Grand potential of free fermions on a two-dimensional net with coordination 3 and 4 at T = 1/2

The infinite net has sites A to E in each cell (r₁,r₂). The bonds are A–B, A–E, A–E(0,−1), B–B(0,1), B–C, C–C(0,1), C–D, D–E(1,−1), D–E(1,1) and their translates, where a bare letter means cell 0. Spinless fermions hop with the one-particle matrix h, whose elements are −1 on every bond, with site energies −1 measured from the chemical potential. With Boltzmann's constant 1, bound W = −1/2 − T ln 2 − Ω, where Ω is the grand potential per site.

Bounds are rounded outwards (lower ones down, upper ones up), and the gaps between them come from the printed numbers.

Over h's eigenvalues ε, Ω = ⟨ε⟩/2 − T⟨ln 2cosh(ε/2T)⟩. So W is the mean of g(x) = (1/2) ln cosh(√x) over the spectrum of x = h². As a sum of T ln(1 + x/ν²) over Matsubara frequencies ν, g has derivatives of alternating sign. The largest absolute row sum of h is 5, so x ≤ 25.

Summing the squares in a row of hᵏ gives the diagonal of h²ᵏ.
At A, h²: 4×1² = 4; h⁴: 4² + 3×2² + 9×1² = 37; h⁶: 10² + 3×9² + 4×4² + 5×3² + 4×2² + 9×1² = 477.
At B, h²: 5×1² = 5; h⁴: 5² + 6×2² + 7×1² = 56; h⁶: 13² + 12² + 2×11² + 9² + 2×6² + 4×4² + 5×3² + 2×2² + 12×1² = 837.
At C, h²: 5×1² = 5; h⁴: 5² + 6×2² + 7×1² = 56; h⁶: 13² + 12² + 2×11² + 9² + 2×6² + 9×3² + 5×2² + 10×1² = 819.
At D, h²: 4×1² = 4; h⁴: 4² + 3×2² + 9×1² = 37; h⁶: 10² + 3×9² + 9×3² + 5×2² + 11×1² = 455.
At E, h²: 5×1² = 5; h⁴: 5² + 4×2² + 8×1² = 49; h⁶: 13² + 4×9² + 2×4² + 6×3² + 4×2² + 14×1² = 609.

For k = 0, 1, …, the moments mₖ = ⟨xᵏ⟩ begin 1, 23/5, 47, 3197/5, 50339/5, 862113/5, 3110177, 290173277/5. The means of (25 − x)xᵏ begin 102/5, 68, 2678/5, 29586/5, 396362/5, 1200388.

A Gauss, Radau or Lobatto rule replaces the spectrum by a few weighted nodes with the same moments up to order K, fixing none, one or both ends of x's range as nodes. The others are the roots of a polynomial that is orthogonal under the weight which vanishes at those ends. The rule integrates a Hermite interpolant of g, whose remainder has one sign, so rules with a node at 0 give lower bounds and the others upper bounds.
K = 1: Lobatto gives (102/125) g(0) + (23/125) g(25), so W ≥ 0.396.
   Gauss gives g(23/5), so W ≤ 0.733.
K = 2: Radau gives (646/1175) g(0) + (529/1175) g(235/23), so W ≥ 0.563.
   Radau gives (306/325) g(10/3) + (19/325) g(25) ≈ 0.5453 + 0.1259, so W ≤ 0.672.
K = 3: Lobatto gives 0.47067 g(0) + 0.50418 g(1339/170) + 0.025154 g(25) ≈ 0 + 0.5337 + 0.0542, so W ≥ 0.587.
   Gauss, from the roots of 323x² − 5290x + 9153, gives 0.7884 g(1.966) + 0.21162 g(14.411) ≈ 0.3027 + 0.3284, so W ≤ 0.632.
K = 4: Radau, from the roots of 9153x² − 203251x + 804428, gives 0.3725 g(0) + 0.5127 g(5.154) + 0.1148 g(17.05) ≈ 0 + 0.407 + 0.197, so W ≥ 0.604.
   Radau, from the roots of 5627x² − 75259x + 103127, gives 0.7189 g(1.550) + 0.2688 g(11.82) + 0.01231 g(25) ≈ 0.227 + 0.369 + 0.027, so W ≤ 0.623.
K = 5: Lobatto, from the roots of 721889x² − 13882943x + 46531510, gives 0.33684 g(0) + 0.50531 g(4.324) + 0.15171 g(14.908) + 0.0061398 g(25) ≈ 0 + 0.3542 + 0.2403 + 0.0132, so W ≥ 0.6077.
   Gauss, from the roots of 749161x³ − 20715665x² + 132659776x − 115612258, gives 0.60187 g(1.0314) + 0.32483 g(8.0623) + 0.073303 g(18.558) ≈ 0.13413 + 0.34914 + 0.13249, so W ≤ 0.6158.

Gaps are relative to the last row's midpoint, W ≈ 0.612, and some odd K are skipped.
K | W ≥ | W ≤ | gap/W
6 | 0.6108 | 0.6144 | 0.59%
7 | 0.6114 | 0.6131 | 0.28%
8 | 0.61195 | 0.61272 | 0.13%
10 | 0.61219 | 0.61236 | 0.028%
12 | 0.612246 | 0.612286 | 0.0065%
14 | 0.6122584 | 0.6122673 | 0.0015%
16 | 0.6122612 | 0.6122633 | 0.00034%
18 | 0.61226185 | 0.61226236 | 8.3×10⁻⁵%
These rules and 20 exact moments took 0.3 s. The high-temperature series begins 23/20 − 47/24 + 3197/450 − 855763/25200 ≈ −27.66, with growing terms. Over a range of T, K = 8 gives:
T | W ≥ | W ≤
2 | 0.262289 | 0.262290
1 | 0.436860 | 0.436867
1/2 | 0.61195 | 0.61272
1/4 | 0.7343 | 0.7431
1/8 | 0.800 | 0.825

The derivatives of ½√x tanh(√x/2T) and of √x alternate too. At K = 18, the first gives the energy −1.3356416 ≤ ⟨H − μN⟩ ≤ −1.3356353 per site, hence for the entropy s = (⟨H − μN⟩ − Ω)/T, 0.246387 ≤ s ≤ 0.246402. The second gives −1.398 ≤ Ω ≤ −1.385 at T = 0.